Proving Temple's hypothesis for ¹A₁, ³A₁ and ³B₂ in LiH₂³⁺ (isosceles triangle with apex angle 45°, R = 1.25 bohr)

Two electrons move in the continuum around fixed nuclei: H(1) and H(2) are each a distance R from Li, at an angle of 45°, where R = 1.25. In atomic units Ĥ = h₁ + h₂ + 1/r₁₂, with h = −∇²/2 − 1/r_H(1) − 3/r_Li − 1/r_H(2). Energies omit the nuclear repulsion, 1/0.957 + 2·3/1.25 ≈ 5.845. The point group is C2v, with H(1) at (0, 0.48, −0.69), Li at (0, 0, 0.46) and H(2) at (0, −0.48, −0.69). In each of the sectors ¹A₁ (totally symmetric), ³A₁ and ³B₂ (transforming like y), the levels are E₀ ≤ E₁ ≤ …, with each multiplet counted once. How much repulsion must a bound on E₁ keep for Temple's inequality to bound E₀?

Bounds are rounded outwards (lower ones and ρ down, upper ones up). Gaps and widths come from the printed numbers, and the gaps are rounded up.

For a normalized ψ of K symmetrized correlated Gaussians, λ = ⟨Ĥ⟩ is an upper bound and r = (Ĥ − λ)ψ is the residual. If λ < ρ ≤ E₁, then (Ĥ − E₀)(Ĥ − ρ) ≥ 0, which gives Temple's E₀ ≥ λ − ‖r‖²/(ρ − λ). Even with half its kinetic energy, h is certified to stay above −11.1. So with T the electrons' kinetic energy and any s > 0, Ĥ + c ≥ (T + s)/2 for c = 22.2 + s/2. Dividing the product by Ĥ + c discounts the residual's short wavelengths, and gives the weighted bound E₀ ≥ λ − μ(ρ + c)/(ρ − λ) for a certified μ ≥ 2⟨r|(T + s)⁻¹|r⟩. Both norms are rounded up far enough to cover the rounding of λ.

The states of h below −0.59 are counted by the eigenvalues above 1 of its Birman–Schwinger kernel. Expanding that in 1950 Sturmians, with a bound on the rest, shows that eigenvalue number 31 is at most 0.95, so there are only 30: 13×a₁ + 7×b₂ + 7×b₁ + 3×a₂. Gaussian orbitals |i⟩ approximate those, and 4×a₁ + 2×b₂ + 2×b₁ + a₂ more, marked °, allow for correlation. Bounds on their residuals prove h ≥ Σ eᵢ|i⟩⟨i| − 0.59(1 − P), where P projects on all 39. These are the main ones used below, with their radius about the centre of charge, their mean inverse distance from each kind of centre (which shows where they sit) and their e:

orbital | √⟨r²⟩ | ⟨1/r_H(1)⟩ | ⟨1/r_Li⟩ | e
1a₁ | 0.703 | 0.85 | 2.94 | −6.147
2a₁ | 1.13 | 1.37 | 1.04 | −3.395
1b₂ | 1.38 | 0.90 | 0.87 | −2.568
3a₁ | 1.9 | 0.51 | 0.85 | −2.048
4a₁ | 2.2 | 0.65 | 0.63 | −1.516
2b₂ | 2.1 | 0.66 | 0.62 | −1.498
5a₁ | 2.6 | 0.53 | 0.51 | −1.401
3b₂ | 3.1 | 0.43 | 0.44 | −1.211
7a₁ | 3.8 | 0.30 | 0.42 | −1.034
8a₁ | 4.3 | 0.35 | 0.34 | −0.834
4b₂ | 4.2 | 0.35 | 0.33 | −0.822
5b₂ | 3.7 | 0.33 | 0.33 | −0.800
13a₁ | 6.3 | 0.20 | 0.25 | −0.623
8b₂° | 2.2 | 1.29 | 0.96 | −0.250
16a₁° | 2.2 | 0.96 | 1.45 | −0.056
17a₁° | 2.3 | 0.61 | 2.58 | 0.188

Without repulsion a configuration has its bare energy, the sum of its e. A state with an electron outside P is only known to lie above −6.147 − 0.59 = −6.737, a ceiling on every bound from these orbitals. Bazley's projection restores part of the repulsion: by Cauchy–Schwarz, 1/r₁₂ is at least the operator that is (Q r₁₂ Q)⁻¹ on a set Q of configurations and 0 elsewhere, so that replacement lowers every level. A bound is set either by an eigenvalue of the matrix inside Q or by something left outside. Q starts from the lowest two configurations. Each later step adds the lowest one outside if that holds the bound down, and otherwise the one that gains most at that step. The first few give a certificate: with their bare energies D on a diagonal and a rounded matrix M ≥ Q r₁₂ Q, completing squares in D + M⁻¹ − x leaves as many negative ones as there are eigenvalues below x. That is done with the exact M⁻¹ and shown rounded, without terms under 0.0005, and rounding M and x can leave it a little below the table's row for the same configurations. The conclusions use each table's last row, and not these short certificates. Each table also shows how far below λ the two bounds on E₀ fall with that ρ, rounded up.

¹A₁ has 17·18/2 (a₁⊗a₁) + 9·10/2 (b₂⊗b₂) + 9·10/2 (b₁⊗b₁) + 4·5/2 (a₂⊗a₂) = 253 configurations. With K = 256 (45 s), λ = −10.61212814, ‖r‖² = 0.272, s = 5, c = 24.7 and μ = 9.89×10⁻⁷.

added to Q | its bare energy | ρ set by | ρ | ρ − λ | Temple gap | weighted gap
nothing |  | 1a₁ 2a₁ | −9.542 | 1.07012814 | 0.255 | 0.00001401
(1a₁)² | −6.147 − 6.147 = −12.294 | 1a₁ 2a₁ | −9.542 | 1.07012814 | 0.255 | 0.00001401
1a₁ 2a₁ | −6.147 − 3.395 = −9.542 | Q's matrix | −8.726 | 1.88612814 | 0.145 | 0.00000838
1a₁ 4a₁ | −6.147 − 1.516 = −7.663 | Q's matrix | −8.705 | 1.90712814 | 0.143 | 0.00000830
1a₁ 16a₁° | −6.147 − 0.056 = −6.203 | Q's matrix | −8.689 | 1.92312814 | 0.142 | 0.00000824
1a₁ 5a₁ | −6.147 − 1.401 = −7.548 | Q's matrix | −8.678 | 1.93412814 | 0.141 | 0.00000820
1a₁ 8a₁ | −6.147 − 0.834 = −6.981 | Q's matrix | −8.669 | 1.94312814 | 0.140 | 0.00000816
all 253 |  | Q's matrix | −8.598 | 2.01412814 | 0.136 | 0.00000791

Dropping the repulsion already gives ρ > λ. For the first three, with x = −8.706:

rows of M | rows of M⁻¹, to four decimals | diagonal of D + M⁻¹ − x
0.745  −0.175  −0.037 | 1.3918  0.2003  0.0499 | −2.1962
−0.175  1.291  −0.301 | 0.2003  0.8284  0.1145 | −0.0076
−0.037  −0.301  2.242 | 0.0499  0.1145  0.4622 | 1.5052

The quadratic form is about −2.196(v₁ − 0.091v₂ − 0.023v₃)² + 1.506(v₃ + 0.079v₂)² + 0.0013v₂². Outside Q nothing is below 1a₁ 3a₁ at −8.195, so E₁ ≥ −8.706, against the table's −8.705.

³A₁ has 17·16/2 (a₁⊗a₁) + 9·8/2 (b₂⊗b₂) + 9·8/2 (b₁⊗b₁) + 4·3/2 (a₂⊗a₂) = 214 configurations. With K = 256 (43 s), λ = −8.7720711, ‖r‖² = 0.255, s = 5, c = 24.7 and μ = 2.44×10⁻⁶.

added to Q | its bare energy | ρ set by | ρ | ρ − λ | Temple gap | weighted gap
nothing |  | 1a₁ 3a₁ | −8.195 | 0.5770711 | 0.442 | 0.0000698
1a₁ 2a₁ | −6.147 − 3.395 = −9.542 | 1a₁ 3a₁ | −8.195 | 0.5770711 | 0.442 | 0.0000698
1a₁ 3a₁ | −6.147 − 2.048 = −8.195 | 1a₁ 4a₁ | −7.663 | 1.1090711 | 0.230 | 0.0000375
1a₁ 4a₁ | −6.147 − 1.516 = −7.663 | Q's matrix | −7.630 | 1.1420711 | 0.224 | 0.0000365
1a₁ 7a₁ | −6.147 − 1.034 = −7.181 | Q's matrix | −7.617 | 1.1550711 | 0.221 | 0.0000361
1a₁ 17a₁° | −6.147 + 0.188 = −5.959 | Q's matrix | −7.607 | 1.1650711 | 0.219 | 0.0000358
1a₁ 13a₁ | −6.147 − 0.623 = −6.770 | Q's matrix | −7.599 | 1.1730711 | 0.218 | 0.0000356
all 214 |  | Q's matrix | −7.580 | 1.1920711 | 0.214 | 0.0000351

Dropping the repulsion already gives ρ > λ. For the first three, with x = −7.631:

rows of M | rows of M⁻¹, to four decimals | diagonal of D + M⁻¹ − x
1.450  −0.089  −0.246 | 0.7047  0.0346  0.0762 | −1.2063
−0.089  1.779  0.016 | 0.0346  0.5638  −0.0002 | −0.0002
−0.246  0.016  2.267 | 0.0762  −0.0002  0.4494 | 0.4174

The quadratic form is about −1.206(v₁ − 0.029v₂ − 0.063v₃)² + 0.422(v₃ + 0.005v₂)² + 0.0008v₂². Outside Q nothing is below 1a₁ 5a₁ at −7.548, so E₁ ≥ −7.631, against the table's −7.630.

³B₂ has 17·9 (a₁⊗b₂) + 9·4 (b₁⊗a₂) = 189 configurations. With K = 256 (38 s), λ = −7.972221, ‖r‖² = 0.274, s = 5, c = 24.7 and μ = 9.83×10⁻⁶.

added to Q | its bare energy | ρ set by | ρ | ρ − λ | Temple gap | weighted gap
nothing |  | 1a₁ 2b₂ | −7.645 | 0.327221 | 0.838 | 0.000513
1a₁ 1b₂ | −6.147 − 2.568 = −8.715 | 1a₁ 2b₂ | −7.645 | 0.327221 | 0.838 | 0.000513
1a₁ 2b₂ | −6.147 − 1.498 = −7.645 | 1a₁ 3b₂ | −7.358 | 0.614221 | 0.447 | 0.000278
1a₁ 3b₂ | −6.147 − 1.211 = −7.358 | Q's matrix | −7.148 | 0.824221 | 0.333 | 0.000210
1a₁ 4b₂ | −6.147 − 0.822 = −6.969 | Q's matrix | −7.140 | 0.832221 | 0.330 | 0.000208
1a₁ 8b₂° | −6.147 − 0.250 = −6.397 | Q's matrix | −7.130 | 0.842221 | 0.326 | 0.000206
1a₁ 5b₂ | −6.147 − 0.800 = −6.947 | Q's matrix | −7.128 | 0.844221 | 0.325 | 0.000205
all 189 |  | Q's matrix | −7.120 | 0.852221 | 0.322 | 0.000203

Dropping the repulsion already gives ρ > λ. For the first three, with x = −7.149:

rows of M | rows of M⁻¹, to four decimals | diagonal of D + M⁻¹ − x
1.503  −0.136  −0.359 | 0.6888  0.0436  0.0816 | −0.8772
−0.136  2.032  0.061 | 0.0436  0.4952  −0.0049 | −0.0008
−0.359  0.061  2.997 | 0.0816  −0.0049  0.3435 | 0.1345

The quadratic form is about −0.877(v₁ − 0.050v₂ − 0.093v₃)² + 0.142(v₃ − 0.006v₂)² + 0.0014v₂². Outside Q nothing is below 1a₁ 4b₂ at −6.969, so E₁ ≥ −7.149, against the table's −7.148.

Below, E₀ is enclosed by λ and the smallest gap. Separate Ritz calculations bound E₁ from above. The width of E₀'s enclosure is given relative to the ionization energy (the ion's ground energy, from a separate trial function, less this level's upper bound: −6.145 + 10.612 = 4.467 for ¹A₁, −6.145 + 8.772 = 2.627 for ³A₁, −6.145 + 7.972 = 1.827 for ³B₂).

sector | leading configurations of E₀ → E₁ (uncertified) | E₀ | width | E₁ | E₁ − E₀
¹A₁ | (1a₁)² (96%) → 1a₁ 2a₁ (94%) | [−10.61213605, −10.61212814] | 0.00018% | [−8.598, −8.529] | [2.014, 2.084]
³A₁ | 1a₁ 2a₁ (99%) → 1a₁ 3a₁ (95%) | [−8.7721062, −8.7720711] | 0.0013% | [−7.58, −7.566] | [1.192, 1.207]
³B₂ | 1a₁ 1b₂ (97%) → 1a₁ 2b₂ (91%) | [−7.972424, −7.972221] | 0.011% | [−7.12, −7.095] | [0.852, 0.878]

The second Ritz value of ψ's Gaussians, −7.079 in ³B₂, is above E₁ and would be a false ρ. The lowest triplet is ³A₁, as the same methods give ³B₂ ≥ −7.972424, ³B₁ ≥ −7.812 and ³A₂ ≥ −7.000.